Casimir bounds for Ni₁₀ as an elongated square bipyramid

All 10 sites are Ni²⁺ (s = 1). H = Σ J Sᵢ·Sⱼ over 20 bonds (model values, cm⁻¹):
J = 10 on 1–2, 1–4, 1–5, 1–9, 2–3, 2–6, 2–9, 3–4, 3–7, 3–9, 4–8, 4–9, 5–6, 5–8, 5–10, 6–7, 6–10, 7–8, 7–10, 8–10
Bound E₀, the lowest of its 59,049 energies, by splitting H into solvable pieces.

Bounds, including those in the coupled state's steps, are rounded outwards (lower ones down, upper ones up). Gaps, the slack and its shares come from the printed numbers.

If H is a sum of pieces, E₀ is at least the sum of their lowest eigenvalues. S(A) sums the spins on the sites A, so S(A)² = Σ s(s+1) + 2Σ Sᵢ·Sⱼ. Two such spins of sizes a and b, coupled to c (written a ⊗ b → c), have S(A)·S(B) = [c(c+1) − a(a+1) − b(b+1)]/2. Images are under the 16 symmetries generated by (1 2)(3 4)(5 6)(7 8), (1 4 3 2)(5 8 7 6) and (1 5)(2 6)(3 7)(4 8)(9 10).

Minimizing each bond, E₀ ≥ −20×10×1×(1 + 1) = −400. That would need S₁·S(2,4,5,9) = −4×2 = −8, below its minimum −5.

A star is a site with some of its neighbours. A linear program shares the couplings among stars:
  5 S₁·S(2,4,5,9) ≥ −5×1×(4 + 1) = −25 [8 images]
  5 S₉·S(1,2,3,4) ≥ −5×1×(4 + 1) = −25; likewise S₁₀·S(5,6,7,8)
Pairs in several pieces get their full J: 2×5 = 10 on 1–2, 1–5, 1–9 (and pairs equivalent by symmetry). So E₀ ≥ −8×25 − 2×25 = −250. No weights do better: ⟨Sᵢ·Sⱼ⟩ = −1 on 1–2, 1–4, 2–3, 3–4, 5–6, 5–8, 6–7, 7–8; −1.75 on 1–5, 2–6, 3–7, 4–8; −1.25 on 1–9, 2–9, 3–9, 4–9, 5–10, 6–10, 7–10, 8–10 obeys all such inequalities at this energy. But it makes S(1,2,9)² = 6 + 2×(−1 − 2×1.25) = −1, below its minimum 0.

Adding triangles:
  2.5 S₁·S(2,5) ≥ −2.5×1×(2 + 1) = −7.5 [16 images]
  2.5 S(1,2,9)² ≥ 0 [8 images]
Pairs in several pieces get their full J: 5 + 2×2.5 = 10 on 1–2; 4×2.5 = 10 on 1–5; 2×5 = 10 on 1–9 (and pairs equivalent by symmetry). Subtract the squares' s(s+1) terms, 60×2 = 120. So E₀ ≥ −16×7.5 − 120 = −240. Bicliques such as S(1,3)·S(2,4,9) gain nothing.

S(A)², S(B)² and S(A)·S(B) commute, so mixed pieces are solvable too, bonded or not:
  5 S₁·S(2,4,5,9) + (5/6) S(2,4,5,9)² is least at 1 ⊗ 3 → 2: 5×(−4) + (5/6)×12 = −10 [8 images]
  −(5/3) S(1,3)·S(6,8,10) − (5/2) S(1,3)² + (5/6) S(6,8,10)² is least at 2 ⊗ 2 → 4: −(5/3)×4 − (5/2)×6 + (5/6)×6 = −50/3 [4 images]
Pairs in several pieces get their full J: 2×5 = 10 on 1–2, 1–5; 3×5/3 − 5 = 0 on 1–3; 2×5/3 − 2×5/3 = 0 on 1–6; 5 + 3×5/3 = 10 on 1–9; 5/3 − 5/3 = 0 on 1–10 (and pairs equivalent by symmetry). Subtract the squares' s(s+1) terms, (50/3)×2 = 100/3. So E₀ ≥ −8×10 − 4×50/3 − 100/3 = −180.

Any state's mean energy bounds E₀ from above. A collinear state with 2, 4, 5, 7 down frustrates 1–9, 3–9, 6–10, 8–10 and gives −16×10 + 4×10 = −120. In a coupled state Sᵢ acts as gᵢS(A) (projection theorem), with g = 1 at first. Joining A to B adds the energy K times the product S(A)·S(B), where K = Σ J gᵢgⱼ over the bonds between them:
  Align S(2,4) to 2: g = 1/2.
  Align S(6,8) to 2: g = 1/2.
  S(6,8) with S₁₀, 2 ⊗ 1 → 2: product (6 − 6 − 2)/2 = −1, K = 2×10×(1/2) = 10, energy −10; g scales by (6 − 1)/6 = 5/6 and 1/6.
  S₃ with S(6,8,10), 1 ⊗ 2 → 3: product (12 − 2 − 6)/2 = 2, K = 0, energy 0; g scales by (2 + 2)/12 = 1/3 and 2/3.
  S(2,4) with S₉, 2 ⊗ 1 → 2: product (6 − 6 − 2)/2 = −1, K = 2×10×(1/2) = 10, energy −10; g scales by (6 − 1)/6 = 5/6 and 1/6.
  S(2,4,9) with S₅, 2 ⊗ 1 → 3: product (12 − 6 − 2)/2 = 2, K = 0, energy 0; g scales by (6 + 2)/12 = 2/3 and 1/3.
  S(3,6,8,10) with S₇, 3 ⊗ 1 → 2: product (6 − 12 − 2)/2 = −4, K = 10×(1/3) + 2×10×(5/18) + 10×(1/9) = 10, energy −40; g scales by (12 − 4)/6 = 4/3 and −1/3.
  S₁ with S(3,6,7,8,10), 1 ⊗ 2 → 3: product (12 − 2 − 6)/2 = 2, K = 0, energy 0; g scales by (2 + 2)/12 = 1/3 and 2/3.
  S(1,3,6,7,8,10) with S(2,4,5,9), 3 ⊗ 3 → 0: product (0 − 12 − 12)/2 = −12, K = 6310/729, energy < −103.86.
So E₀ ≤ −2×10 − 40 − 103.86 = −163.86, with S = 0.

method | certified E₀ | relative gap to −172.91
20 bonds | ≥ −400.00 | 131%
+ 110 stars | ≥ −250.00 | 45%
+ 8 triangles | ≥ −240.00 | 39%
+ 18 bicliques | ≥ −240.00 | 39%
12 pieces as above | ≥ −180.00 | 4.1%
SDP, ⟨O†O⟩ ≥ 0 for O linear in the spins (8 moments, <0.1 s) | ≥ −260.01 | 50%
SDP, O quadratic (114 moments, 0.1 s) | ≥ −176.33 | 2.0%
collinear | ≤ −120.00 | 31%
coupled | ≤ −163.86 | 5.2%
matrix-product state (51 multiplets kept, S = 0, 0.5 s) | ≤ −172.91 | 0

Uncertified ⟨Sᵢ·Sⱼ⟩, averaged over images, in the matrix-product state (coupled state in brackets): −1.050 (−1.049) on 1–2, −1.240 (−1.078) on 1–5, −0.492 (−0.460) on 1–9. The last split's slack, −172.91 + 180 = 7.09, divides among its pieces by how far their means in that state (from unrounded correlations) exceed their minima:
piece | mean | minimum | share with images
−(5/3) S(1,3)·S(6,8,10) − 2.5 S(1,3)² + (5/6) S(6,8,10)² | −15.69 | −50/3 | 55%
5 S₁·S(2,4,5,9) + (5/6) S(2,4,5,9)² | −9.602 | −10 | 45%